Order of two Bloch levels at k = (0, 0, 1) in a body-centred tetragonal lattice with space group I4̄c2

A particle in the infinite continuum has H = −∇² + V, with

V = 0.5 C₁ + 0.8 C₂
C₁ = sin 2x sin y cos z − sin x sin 2y cos z
C₂ = sin 2x sin y sin z + sin x sin 2y sin z

The coordinates are the phases bᵢ·r of the conventional cell's reciprocal basis, so ∇² = ∂x² + ∂y² + 0.75∂z², with energies in units of ħ²b₁²/2m. Reciprocal vectors G = (h, j, l) have integer entries with h + j + l even, and |G|² = h² + j² + 0.75l².

At Bloch vector k = (0, 0, 1), sector A is even under (x, y, z) → (−y, −x, −z + π), and odd under (−x, y, z + π). Sector B is odd under (−x, y, z + π) and (−y, −x, −z + π). Bound their lowest levels, E_A and E_B, and Δ = E_B − E_A.

Bounds and percentage ranges are rounded outwards (lower limits down, upper ones up). Percentages and bounds on Δ come from the printed numbers.

Term by term V ≥ −(0.5×2 + 0.8×2) = −2.6, and subdividing the cell proves V ≥ v = −1.24.

Sector A has symmetrized waves of kinetic energy 0.75, 2.75, 4.75, …, of which 13 are needed.

function | kinetic energy t | mean square
f₁ = sin z | 0.75 | 1/2
f₂ = cos x cos y sin z | 2.75 | 1/8
f₃ = cos 2x cos z − cos 2y cos z | 4.75 | 1/2
f₄ = cos 2x sin z + cos 2y sin z | 4.75 | 1/2
f₅ = sin 2x sin y + sin x sin 2y | 5 | 1/2
f₆ = sin 2x sin y cos 2z + sin x sin 2y cos 2z | 8 | 1/4
f₇ = sin 2x sin y sin 2z − sin x sin 2y sin 2z | 8 | 1/4
f₈ = cos 3x cos y sin z + cos x cos 3y sin z | 10.75 | 1/4
f₉ = cos 4x cos z − cos 4y cos z | 16.75 | 1/2
f₁₀ = cos 4x sin z + cos 4y sin z | 16.75 | 1/2
f₁₁ = cos 3x cos 3y sin z | 18.75 | 1/8
f₁₂ = cos 4x cos 2y cos z − cos 2x cos 4y cos z | 20.75 | 1/4
f₁₃ = cos 4x cos 2y sin z + cos 2x cos 4y sin z | 20.75 | 1/4

C₁f₁ = (1/2) f₇
C₂f₁ = (1/2) f₅ − (1/2) f₆
Vf₁ = 0.4 f₅ − 0.4 f₆ + 0.25 f₇
C₁f₅ = (1/4) f₃ − (1/4) f₉ + (1/4) f₁₂
C₂f₅ = (1/2) f₁ + (1/2) f₂ − (1/4) f₄ − (1/2) f₈ − (1/4) f₁₀ + (1/2) f₁₁ + (1/4) f₁₃
Vf₅ = 0.4 f₁ + 0.4 f₂ + 0.125 f₃ − 0.2 f₄ − 0.4 f₈ − 0.125 f₉ − 0.2 f₁₀ + 0.4 f₁₁ + 0.125 f₁₂ + 0.2 f₁₃

So f₁ has energy θ = 0.75, and squared couplings (after normalization) w₅ = 0.4² = 0.16, w₆ = 0.4²/2 = 0.08 and w₇ = 0.25²/2 = 0.03125. Orthogonal to f₁ and f₅, H ≥ t + v ≥ 2.75 − 1.24 = 1.51. So E = 0.6937 is a lower bound if the Schur complement of H − E on f₁ and f₅ is nonnegative. Each other function lowers that by at most the product of its couplings over t + v − E, which leaves 1/2 × [[a, b], [b, c]], with
a = 0.0563 − 0.11125/6.0663 ≥ 0.03796
c = 4.3063 − 0.04/0.8163 − 0.055625/2.8163 − 0.08/8.8163 − 0.055625/14.8163 − 0.04/16.8163 − 0.0278125/18.8163 ≥ 4.22086
b = 0.4
As a > 0 and ac ≥ b², E_A ≥ 0.6937. From above, f₁ + u f₅ has energy (0.75 + 0.8 u + 5 u²)/(1 + u²), and u = −0.093 gives E_A ≤ 0.7127.

Sector B starts at t = 0.75, 2.75, 4.75, …, of which 13 are needed.

function | t | mean square
g₁ = cos z | 0.75 | 1/2
g₂ = cos x cos y cos z | 2.75 | 1/8
g₃ = cos 2x cos z + cos 2y cos z | 4.75 | 1/2
g₄ = cos 2x sin z − cos 2y sin z | 4.75 | 1/2
g₅ = sin 2x sin y − sin x sin 2y | 5 | 1/2
g₆ = sin 2x sin y cos 2z − sin x sin 2y cos 2z | 8 | 1/4
g₇ = sin 2x sin y sin 2z + sin x sin 2y sin 2z | 8 | 1/4
g₈ = cos 3x cos y cos z + cos x cos 3y cos z | 10.75 | 1/4
g₉ = cos 4x cos z + cos 4y cos z | 16.75 | 1/2
g₁₀ = cos 4x sin z − cos 4y sin z | 16.75 | 1/2
g₁₁ = cos 3x cos 3y cos z | 18.75 | 1/8
g₁₂ = cos 4x cos 2y cos z + cos 2x cos 4y cos z | 20.75 | 1/4
g₁₃ = cos 4x cos 2y sin z − cos 2x cos 4y sin z | 20.75 | 1/4

C₁g₁ = (1/2) g₅ + (1/2) g₆
C₂g₁ = (1/2) g₇
Vg₁ = 0.25 g₅ + 0.25 g₆ + 0.4 g₇
C₁g₅ = (1/2) g₁ − (1/2) g₂ − (1/4) g₃ + (1/2) g₈ − (1/4) g₉ − (1/2) g₁₁ + (1/4) g₁₂
C₂g₅ = (1/4) g₄ − (1/4) g₁₀ + (1/4) g₁₃
Vg₅ = 0.25 g₁ − 0.25 g₂ − 0.125 g₃ + 0.2 g₄ + 0.25 g₈ − 0.125 g₉ − 0.2 g₁₀ − 0.25 g₁₁ + 0.125 g₁₂ + 0.2 g₁₃

Here θ = 0.75, and w₅ = 0.25² = 0.0625, w₆ = 0.25²/2 = 0.03125 and w₇ = 0.4²/2 = 0.08. Keeping g₁ and g₅, with E = 0.7168 below 2.75 − 1.24:
a = 0.0332 − 0.11125/6.0432 ≥ 0.01479
c = 4.2832 − 0.015625/0.7932 − 0.055625/2.7932 − 0.03125/8.7932 − 0.055625/14.7932 − 0.015625/16.7932 − 0.0278125/18.7932 ≥ 4.23386
b = 0.25
As a > 0 and ac ≥ b², E_B ≥ 0.7168. From above, g₁ + u g₅ has energy (0.75 + 0.5 u + 5 u²)/(1 + u²), and u = −0.059 gives E_B ≤ 0.7354.

So far 0.0041 ≤ Δ ≤ 0.0417, which already puts A lower. Now let P project on a sector's n functions of least kinetic energy, listed above or not. Ritz's upper bound ignores the rest. Schur's lower bound keeps the couplings to them, but lowers V to −1.24 among them. Aronszajn's lowers W = V + 1.24 ≥ 0 to WP(PWP)⁻¹PW, and also bounds the second level, which Temple's inequality needs.

sector | n | Ritz (upper) | Schur | Aronszajn | Temple | (upper − best lower)/splitting | time
A | 1 | 0.750 | 0.679 | 0.683 | 0.393 | 291% | 4 ms
A | 4 | 0.750 | 0.678 | 0.684 | 0.611 | 286% | 4 ms
A | 10 | 0.69713 | 0.69688 | 0.69689 | 0.69563 | 1.0% | 4 ms
A | 22 | 0.696964 | 0.696905 | 0.696906 | 0.696441 | 0.25% | 5 ms
A | 49 | 0.69690920 | 0.69690910 | 0.69690910 | 0.69690784 | 0.00043% | 9 ms
B | 1 | 0.750 | 0.711 | 0.712 | 0.521 | 165% | 3 ms
B | 4 | 0.750 | 0.710 | 0.712 | 0.662 | 165% | 4 ms
B | 10 | 0.720004 | 0.719943 | 0.719944 | 0.719550 | 0.26% | 5 ms
B | 22 | 0.719965 | 0.719947 | 0.719947 | 0.719793 | 0.078% | 6 ms
B | 49 | 0.71994825 | 0.71994823 | 0.71994823 | 0.71994800 | 8.7×10⁻⁵% | 9 ms

Hence 0.02303903 ≤ Δ ≤ 0.02303915, and A is lower. Among all the levels at this k (uncertified), E_A is band 1 and E_B is band 2.

First-order perturbation theory gives Δ = 0, missing the splitting. Second order gives 0.75 − 0.16/4.25 − 0.11125/7.25 ≈ 0.69700811 for A, which is provably too high, by about 0.43% of |Δ|. For B it gives 0.75 − 0.0625/4.25 − 0.11125/7.25 ≈ 0.71994929, which is provably too high, by 0.0045% to 0.0047% of |Δ|.

Against E_B ≈ 0.71994823 (from a more precise calculation), at n = 10 the Ritz value, 0.72000340, is 0.00005517 too high and the Schur bound, 0.71994350, is 0.00000473 too low. The omitted part of the state has mean kinetic energy 16 and mean potential −0.03 (uncertified), where the bound assumes −1.24. Giving every omitted function the least of their kinetic energies, 10.75, makes the Schur bound 0.71989927, which multiplies its error by 10. Using the floor −2.6 instead makes the Schur bound 0.71993705, which multiplies its error by 2.4.